A one-dimensional mixture of three Bose gases and two Fermi gases with contact repulsion

Spinless particles fill an infinite line, with ħ = 1, total density 1 and pair potentials λc δ(x − x′). We bound the ground-state energy per particle, E, at λ = 0.02, 0.2, 1 and 10.

Species | Density | Mass | c with A | c with B | c with C | c with D | c with E
A (boson) | 0.5 | 1 | 3 | 3 | 3 | 0 | 3
B (boson) | 0.1 | 1 | 3 | 4 | 5 | 4 | 1
C (boson) | 0.2 | 1 | 3 | 5 | 3 | 3 | 1
D (fermion) | 0.1 | 1 | 0 | 4 | 3 | – | 1
E (fermion) | 0.1 | 1 | 3 | 1 | 1 | 1 | –

Bounds on E and e(γ) are rounded outwards (lower ones down, upper ones up). Gaps come from the printed numbers.

A Lieb–Liniger gas of density n, inverse mass μ and coupling g has the energy density μn³e(γ)/2, with γ = g/(μn). Here e rises from γ at weak coupling to π²/3, and is enclosed from its integral equation, at the unrounded γ. The lowest state of any symmetry is bosonic, so this is a lower bound for any set of species that share μ and g. Split H into such pieces, where the μ's of those that hold a species add to at most its 1/mass, and the g's of those that hold a pair to at most its λc. The pieces' energies add to a lower bound. Like fermions never meet, so their coupling counts as ∞.

λ | Piece | n | μ | g | γ | e(γ) ≥ | Energy
0.02 | ABCE | 0.9 | 0.21 | 0.02 | 0.106 | 0.09193 | 0.00704
0.02 | ABC | 0.8 | 0.76 | 0.04 | 0.0658 | 0.05890 | 0.01146
0.02 | BD | 0.2 | 0.03 | 0.02 | 3.33 | 1.435 | 0.00017
0.02 | DE | 0.2 | 0.023 | 0.02 | 4.35 | 1.653 | 0.00015
0.02 | D | 0.1 | 0.947 | ∞ | ∞ | 3.289 | 0.00156
0.02 | E | 0.1 | 0.767 | ∞ | ∞ | 3.289 | 0.00126
So E ≥ 0.0216. Unused coupling: AE 0.04, BC 0.04, BD 0.06, CD 0.06.
0.2 | ABCE | 0.9 | 0.36 | 0.2 | 0.617 | 0.4358 | 0.05719
0.2 | ABC | 0.8 | 0.64 | 0.4 | 0.781 | 0.5271 | 0.08636
0.2 | DE | 0.2 | 0.23 | 0.2 | 4.35 | 1.653 | 0.00152
0.2 | D | 0.1 | 0.77 | ∞ | ∞ | 3.289 | 0.00127
0.2 | E | 0.1 | 0.41 | ∞ | ∞ | 3.289 | 0.00067
So E ≥ 0.1470. Unused coupling: AE 0.4, BB 0.2, BC 0.4, BD 0.8, CD 0.6.
1 | ABCE | 0.9 | 0.38 | 1 | 2.92 | 1.331 | 0.1844
1 | ABC | 0.8 | 0.62 | 2 | 4.03 | 1.591 | 0.2525
1 | DE | 0.2 | 0.62 | 1 | 8.06 | 2.152 | 0.0053
1 | D | 0.1 | 0.38 | ∞ | ∞ | 3.289 | 0.0006
So E ≥ 0.442. Unused coupling: AE 2, BB 1, BC 2, BD 4, CD 3.
10 | ABCE | 0.9 | 0.65 | 10 | 17.1 | 2.644 | 0.6264
10 | ABC | 0.8 | 0.346 | 20 | 72.3 | 3.115 | 0.2759
10 | DE | 0.2 | 0.346 | 10 | 145 | 3.200 | 0.0044
10 | B | 0.1 | 0.004 | 10 | 25000 | 3.288 | 7×10⁻⁶
10 | D | 0.1 | 0.654 | ∞ | ∞ | 3.289 | 0.0011
10 | E | 0.1 | 0.004 | ∞ | ∞ | 3.289 | 7×10⁻⁶
So E ≥ 0.907. Unused coupling: AE 20, BC 20, BD 40, CD 30.

From above, a group of species shares one Lieb–Liniger wavefunction, with μ averaged over its particles and g over its pairs. Groups that overlap are independent, and add the mean field λc n n′ for each two of their species. Separate domains divide the line; n is then the density inside one, and its energy is weighted by its share.

λ | Group | Domain (share) | n | μ | g | γ | e(γ) ≤ | Energy
0.02 | ABC | 1 (1) | 0.8 | 1 | 0.0628125 | 0.0785 | 0.06958 | 0.01781
0.02 | D | 1 (1) | 0.1 | 1 | ∞ | ∞ | 3.290 | 0.00165
0.02 | E | 1 (1) | 0.1 | 1 | ∞ | ∞ | 3.290 | 0.00165
Mean field adds 0.00580, so E ≤ 0.0270.
0.2 | A | 1 (0.56) | 25/28 | 1 | 0.6 | 0.672 | 0.4672 | 0.09311
0.2 | D | 1 (0.56) | 5/28 | 1 | ∞ | ∞ | 3.290 | 0.00525
0.2 | BC | 2 (0.44) | 15/22 | 1 | 0.8 | 1.17 | 0.7213 | 0.05030
0.2 | E | 2 (0.44) | 5/22 | 1 | ∞ | ∞ | 3.290 | 0.00850
Mean field adds 0.01364, so E ≤ 0.1708.
1 | A | 1 (0.58) | 25/29 | 1 | 3 | 3.48 | 1.471 | 0.2733
1 | D | 1 (0.58) | 5/29 | 1 | ∞ | ∞ | 3.290 | 0.0049
1 | B | 2 (0.12) | 5/6 | 1 | 4 | 4.80 | 1.736 | 0.0603
1 | C | 3 (0.3) | 2/3 | 1 | 3 | 4.50 | 1.682 | 0.0748
1 | E | 3 (0.3) | 1/3 | 1 | ∞ | ∞ | 3.290 | 0.0183
Mean field adds 0.0667, so E ≤ 0.499.
10 | A | 1 (0.55) | 10/11 | 1 | 30 | 33.0 | 2.927 | 0.6048
10 | D | 1 (0.55) | 2/11 | 1 | ∞ | ∞ | 3.290 | 0.0054
10 | B | 2 (0.11) | 10/11 | 1 | 40 | 44.0 | 3.011 | 0.1244
10 | C | 3 (0.22) | 10/11 | 1 | 30 | 33.0 | 2.927 | 0.2419
10 | E | 4 (0.12) | 5/6 | 1 | ∞ | ∞ | 3.290 | 0.1142
So E ≤ 1.091.

Method | λ = 0.02 | λ = 0.2 | λ = 1 | λ = 10
E ≥, pieces of one species (0.04 s per λ) | 0.0109 | 0.0556 | 0.134 | 0.210
E ≥, pieces of up to two species (0.2 s) | 0.0168 | 0.1060 | 0.296 | 0.534
E ≥, pieces of up to three species (0.3 s) | 0.0206 | 0.1373 | 0.403 | 0.778
E ≥, pieces of up to four species (0.3 s) | 0.0216 | 0.1470 | 0.442 | 0.907
E ≥, pieces of up to five species (0.3 s) | 0.0216 | 0.1470 | 0.442 | 0.907
E ≤, all independent | 0.0278 | 0.2237 | 0.975 | 8.611
E ≤, one group | 1.6450 | 1.6450 | 1.645 | 1.645
E ≤, all apart | 0.0829 | 0.3278 | 0.809 | 1.491
E ≤, best grouping | 0.0270 | 0.1708 | 0.499 | 1.091
best gap/upper bound | 20% | 14% | 11% | 17%